Anisotropic Rabi model with a Kerr term: lowest level of a sector

A doublet (σz = ±1, σ₊ = σ₋† = |↑⟩⟨↓|) couples to an untruncated oscillator a. In units of a's quantum,
H = a†a + 0.5σz + 0.05a†²a² + 0.4(aσ₊ + a†σ₋) + 0.8(a†σ₊ + aσ₋).
Enclose the lowest energy E among the states that H connects to |0,↓⟩ (no quanta).

Bounds are rounded outwards (lower ones down, upper ones up). Gaps, misses and percentage errors come from the printed numbers.

aσ₊ annihilates |0,↓⟩, and a†σ₊ and a†σ₋ alternately generate |0,↓⟩, |1,↑⟩, |2,↓⟩, |3,↑⟩, |4,↓⟩, …. In this chain d(n) = ⟨n|H|n⟩ and β(n) = ⟨n−1|H|n⟩², counting sites from 0.
|2j,↓⟩: d(2j) = 2j − 0.5 + 0.05(2j)(2j−1) = 0.2j² + 1.9j − 0.5, β(2j) = 0.16(2j).
|2j+1,↑⟩: d(2j+1) = (2j+1) + 0.5 + 0.05(2j+1)(2j) = 0.2j² + 2.1j + 1.5, β(2j+1) = 0.64(2j+1).
Thus d = −0.5, 1.5, 1.6, 3.8, 4.1, 6.5, 7, 9.6, … and β = 0, 0.64, 0.32, 1.92, 0.64, 3.2, 0.96, 4.48, ….

For any weight q > 0, a link can lower the energy by at most qψ(n)² + (β/q)ψ(n−1)², by a completed square. So H ≥ diag R, with R(n) = d(n) − q(n) − β(n+1)/q(n+1) and q(0) = 0. The weights q(2j) = 2j and q(2j+1) = 1.25(2j+1) give
R(2j) = 0.2j² + 1.9j − 0.5 − 2j − 0.512 = 0.2j² − 0.1j − 1.012,
R(2j+1) = 0.2j² + 2.1j + 1.5 − 1.25(2j+1) − 0.16 = 0.2j² − 0.4j + 0.09.
So R = −1.012, 0.09, −0.912, −0.11, −0.412, … and E ≥ R(0) = −1.012.

Now keep sites 0 to 3 exact. For the tail, q(2j) = 0.8(2j) and q(2j+1) = 1.25(2j+1) give
R(2j) = 0.2j² + 1.9j − 0.5 − 0.8(2j) − 0.512 = 0.2j² + 0.3j − 1.012,
R(2j+1) = 0.2j² + 2.1j + 1.5 − 1.25(2j+1) − 0.2 = 0.2j² − 0.4j + 0.05.
Beyond site 3, R(n) ≥ R(5) = 0.05 ≥ x = −0.7997, so there the pivots of H − x, eliminated inwards by p(n) = d(n) − x − β(n+1)/p(n+1), are at least q(n). From q(4) = 3.2, rounding down:
p(3): 4.5997 − 0.64/3.2 → 4.3997
p(2): 2.3997 − 1.92/4.3997 → 1.9633
p(1): 2.2997 − 0.32/1.9633 → 2.1367
p(0): 0.2997 − 0.64/2.1367 → 0.0001
All are positive, so E ≥ −0.7997. The state ψ = (100, −37, 11, −3) has Σψ² = 11499 and Σdψ² = −5000 + 2053.5 + 193.6 + 34.2 = −2718.7, and the links subtract 2(3700√0.64 + 407√0.32 + 33√1.92) ≥ 6471.9, so ⟨H⟩ ≤ (−2718.7 − 6471.9)/11499 ≤ −0.7992.

The coupling lowers the level by S = d(0) − E ≈ 0.299. Each row is a separate certificate, whose pivots keep more digits than the worked ones.
last site kept | lower (pivots) | upper (chain cut there) | gap/S | time
1 | −0.805 | −0.780 | 0.084 | 3 ms
2 | −0.8004 | −0.7959 | 0.015 | 3 ms
3 | −0.79955 | −0.79935 | 6.7e-4 | 3 ms
4 | −0.799496 | −0.799480 | 5.4e-5 | 3 ms
5 | −0.79949369 | −0.79949330 | 1.3e-6 | 4 ms
6 | −0.799493556 | −0.799493538 | 6.0e-8 | 4 ms

The bound −1.012 misses by 71% of S, of which 64% is ⟨R⟩ − R(0) and 36% the dropped squares. Uncertified, ⟨a†a⟩ ≈ 0.145 and ⟨σz⟩ ≈ −0.755.

Second-order perturbation theory about site 0 gives −0.5 − 0.64/2 ≈ −0.8200, which is too low by 6.9% of S. Fourth order adds (0.64/2²)(0.64/2 − 0.32/2.1) ≈ 0.0268, and the sum, −0.7932, is too high by 2.1% of S. Without the odd links (rotating-wave approximation) the lowest level is the unpaired |0,↓⟩, at −0.5, which is too high by 100% of S.

With the couplings scaled by λ, new round weights, and the miss and S taken from each row's upper bound:
λ | bound from the least R | E | its miss/S
0.25 | −0.5320 | [−0.5199, −0.5198] | 62%
0.5 | −0.6280 | [−0.5785, −0.5784] | 63%
1.5 | −1.460 | [−1.143, −1.142] | 50%
2 | −2.240 | [−1.609, −1.608] | 57%
3 | −4.10 | [−3.02, −3.01] | 43%